Delsarte–Yudin bounds for 51 particles on the sphere S⁵ with the flat-topped repulsion exp(−r⁸)

N = 51 classical particles lie on the unit sphere in ℝ⁶, and r is the chord between two. The energy E sums exp(−r⁸) over all 1275 pairs, and E₀ is its minimum. Particles may coincide.

Bounds are rounded outwards (lower ones down, upper ones up). Gaps and the slack on the trial come from the printed bounds, and shares of the slack are rounded so that they add up.

Write exp(−r⁸) as f(t), with t = x·y = 1 − r²/2. The zonal polynomials of S⁵ are P₁ = t, P₂ = (6t² − 1)/5, P₃ = (8t³ − 3t)/5, P₄ = (80t⁴ − 48t² + 3)/35, P₅ = (24t⁵ − 20t³ + 3t)/7, … By the addition theorem, each structure factor S_k = 1 + (2/51) Σ_pairs P_k(t) is a sum of squares. For h = Σ c_k P_k,
E = 1300.5 c₀ − 25.5 h(1) + Σ_pairs (f − h) + 25.5 Σ_(k≥1) c_k S_k,
so E₀ ≥ 1300.5 c₀ − 25.5 h(1) if h ≤ f and c₁, c₂, … ≥ 0. Numerically f = 0.111 + 0.426 P₁ + 0.696 P₂ + 0.519 P₃ − 0.112 P₄ − 0.654 P₅ − 0.575 P₆ + … The negative P₄ term rules out h = f.

Linear programs find h, and interval arithmetic proves h ≤ f. The dual optimum (uncertified) gives a particle w partners at each contact point t, and its first negative S_k shows the least degree worth trying next. Up to degree 1 nothing beats h = 0 noticeably.
degree | t (w) with w ≥ 0.01 | f(t) | lower bound | next S_k ≤ −0.002 (k ≤ 14) | seconds
2 | −1 (6.7), 0.133 (43.3) | <10⁻¹², 0.0001 | 0.1 | S₃ = −9.0 | 0.04
3 | −0.47 (20.9), 0.291 (28.7), 1 (0.46) | <10⁻¹², 0.018, 1 | 24.58 | S₄ = −1.1 | 0.04
4 | −1 (0.26), −0.473 (19.6), 0.264 (29.3), 1 (0.8) | <10⁻¹², <10⁻¹², 0.009, 1 | 27.25 | S₇ = −0.18 | 0.04
7 | −0.932 (0.36), −0.472 (19.5), 0.264 (29.3), 1 (0.81) | <10⁻¹², <10⁻¹², 0.009, 1 | 27.30 | – | 0.04

The best of 300 descents puts the particles on 27 sites, to within r = 0.02: 24 sites holding 2 and 3 sites holding 1. Between sites t runs from −0.511 to 0.264. Its S_k start 0.031, 0.044, 0.057, 0.069, 4.6, 3.2. Its verified energy gives 27.30 ≤ E₀ ≤ 28.82. Relative to the upper bound, the gap is 100% at degree 2, 15% at 3, 5.4% at 4 and 5.3% at 7.

A short certificate is exactly
h = 0.04054 + 0.1815 P₁ + 0.3303 P₂ + 0.3185 P₃ + 0.1291 P₄,
with h ≤ f proved on 18 subintervals. It has h(1) = 0.99994 against f(1) = 1, so E₀ ≥ 27.22. Its slack on the trial is 1.60. From unrounded values, the S_k supply 75.9% of that, including S₁ (8.9%), S₂ (23.5%), S₃ (29.2%) and S₄ (14.3%). The table shares out the rest, assigning the trial's pairs to the nearest local minimum of f − h.
t | P₁, P₂, P₃, P₄ | f | h | pairs | share of slack
−1 | −1, 1, −1, 1 | <10⁻¹² | −0.00006 | 0 | 0%
−0.473 | −0.473, 0.068, 0.114, −0.107 | <10⁻¹² | −0.00001 | 481 | 2.7%
0.264 | 0.264, −0.116, −0.129, 0.001 | 0.00914 | 0.00911 | 770 | 21.3%
1 | 1, 1, 1, 1 | 1.00000 | 0.99994 | 24 | 0.1%

The same h gives E₀ ≥ 0.02027N² − 0.49997N for every N.
N | lower | trial's sites × occupancy | upper
49 | 24.16 | 1×3 + 20×2 + 6×1 | 27.33
50 | 25.67 | 1×3 + 21×2 + 5×1 | 28.52
51 | 27.22 | 24×2 + 3×1 | 28.82
52 | 28.81 | 4×3 + 17×2 + 6×1 | 33.84
53 | 30.44 | 4×3 + 18×2 + 5×1 | 34.98

Must particles come close? If all pairs have r ≥ r₀, h ≤ f is only needed there, and degree 14 gives E ≥ 27.64 for r₀ = 0.1, E ≥ 28.70 for r₀ = 0.2 and E ≥ 30.58 for r₀ = 0.3. The last exceeds the upper bound, so every ground state has a pair with r < 0.3.